Ground-state positivity for a compass model on two triangles that share a side

Each site has a spin ½ with Pauli matrices X, Y, Z, and a string is a product of these. Without a trial state, bound ⟨O⟩ from below in every ground state, for
  (a) H = X₁X₂ + Z₁Z₃ + Y₂Y₃ + Z₂Z₄ + X₃X₄
    O = −Y₂Y₃
  (b) H = 3Y₁Y₂ + 3Z₁Z₃ + 2X₂X₃ + 3Z₂Z₄ + 3Y₃Y₄
    O = −Z₂Z₄

Lower bounds are rounded down. Percentages come from the rounded numbers as printed.

(a) No operator A can lower a ground state's energy E₀, so ⟨A†[H, A]⟩ = ⟨A†(H − E₀)A⟩ ≥ 0. Write Re for the Hermitian part. Squares have nonnegative means in any state. A commutator with H has mean 0 in any eigenstate. Take
  A₁ = 2X₂ + iZ₂Y₃ − iY₂Z₄
    [H, A₁] = 2X₁Y₂Y₃ + 2X₁Z₂Z₄ + 2Z₁Z₂X₃ − 4iZ₂Y₃ − 4X₂ + 4iY₂Z₄ − 2Z₂Z₃X₄ − 2Y₂X₃Y₄
    Re(A₁†[H, A₁]) = −16 − 4X₁X₂ − 2Z₁Z₃ − 12Y₂Y₃ − 12Z₂Z₄ − 4X₃X₄ − 2Z₁X₂X₃Z₄
  A₂ = 2Z₂ − iX₂Y₃ + iX₁Y₂
    [H, A₂] = −4iX₁Y₂ − 4Z₂ − 2Z₁X₂X₃ − 2Y₁Y₂Z₃ + 4iX₂Y₃ + 2Y₂Y₃Z₄ + 2X₁X₂Z₄ + 2X₂Z₃X₄
    Re(A₂†[H, A₂]) = −16 − 12X₁X₂ − 4Z₁Z₃ − 12Y₂Y₃ − 4Z₂Z₄ − 2X₃X₄ − 2X₁Z₂Z₃X₄
  A₃ = 1 − Y₂Y₃ + X₁X₂ + Z₁Z₃ − iX₂Y₃Z₄ + iY₂Z₃X₄
    A₃†A₃ = 6 − 2Y₂Y₃ + 2X₁X₂ + 2Z₁Z₃ + 2Z₂Z₄ + 2X₃X₄ − 2X₁Z₂Z₃X₄ − 2Z₁X₂X₃Z₄
  i[H, X₁Z₂Y₃]/2 = Y₂Y₃ − X₁X₂ − X₁Z₂Z₃X₄, whose mean is 0
  i[H, Z₁Y₂X₃]/2 = −Y₂Y₃ + Z₁Z₃ + Z₁X₂X₃Z₄, whose mean is 0
  i[H, X₂Y₃Z₄]/2 = Z₁X₂X₃Z₄ + Z₂Z₄ − Y₂Y₃, whose mean is 0
  i[H, Y₂Z₃X₄]/2 = −X₁Z₂Z₃X₄ − X₃X₄ + Y₂Y₃, whose mean is 0
Let W = 3Re(A₁†[H, A₁]) + 3Re(A₂†[H, A₂]) + 10A₃†A₃ − 28(i[H, X₁Z₂Y₃]/2) − 2(i[H, Z₁Y₂X₃]/2) + 28(i[H, X₂Y₃Z₄]/2) + 2(i[H, Y₂Z₃X₄]/2), and compare it with O term by term:
operator | coefficient in W | in 144·O
Y₂Y₃ | 3·(−12) + 3·(−12) + 10·(−2) − 28 − 2·(−1) + 28·(−1) + 2 = −144 | −144
X₁X₂ | 3·(−4) + 3·(−12) + 10·2 − 28·(−1) = 0 | 0
Z₁Z₃ | 3·(−2) + 3·(−4) + 10·2 − 2 = 0 | 0
Z₂Z₄ | 3·(−12) + 3·(−4) + 10·2 + 28 = 0 | 0
X₃X₄ | 3·(−4) + 3·(−2) + 10·2 + 2·(−1) = 0 | 0
Z₁X₂X₃Z₄ | 3·(−2) + 10·(−2) − 2 + 28 = 0 | 0
X₁Z₂Z₃X₄ | 3·(−2) + 10·(−2) − 28·(−1) + 2·(−1) = 0 | 0
1 | 3·(−16) + 3·(−16) + 10·6 = −36 | 0
So 144·O = W + 36. As ⟨W⟩ ≥ 0, ⟨O⟩ ≥ 1/4 = 0.25.

Numerically (uncertified) the least mean is 0.333, of which the bound proves 75%.

(b) Take
  A₁ = 9Y₄ + 4iZ₂X₄
    [H, A₁] = −24Y₁X₂X₄ + 16Y₂X₃X₄ − 54iZ₂X₄ − 24Y₄ + 24Z₂Y₃Z₄
    Re(A₁†[H, A₁]) = −432 − 96Y₁Y₂ − 64X₂X₃ − 582Z₂Z₄ − 96Y₃Y₄
  A₂ = 3 + 8Z₂Z₄ − 3iY₁X₂Z₄ + 2iY₂X₃Z₄ − 3iZ₂Y₃X₄
    A₂†A₂ = 95 + 48Z₂Z₄ + 48Y₁Y₂ + 32X₂X₃ + 48Y₃Y₄ + 18Y₁Y₂Y₃Y₄
Let W = Re(A₁†[H, A₁]) + 2A₂†A₂:
operator | in W | in 486·O
Z₂Z₄ | −582 + 2·48 = −486 | −486
Y₁Y₂ | −96 + 2·48 = 0 | 0
X₂X₃ | −64 + 2·32 = 0 | 0
Y₃Y₄ | −96 + 2·48 = 0 | 0
Y₁Y₂Y₃Y₄ | 2·18 = 36 | 0
1 | −432 + 2·95 = −242 | 0
So 486·O = W + 242 − 36Y₁Y₂Y₃Y₄. As ⟨W⟩ ≥ 0 and no string's mean exceeds 1 in size, ⟨O⟩ ≥ (242 − 36)/486 = 103/243 ≥ 0.4238.

Numerically the least mean is 0.688, of which the bound proves 62%.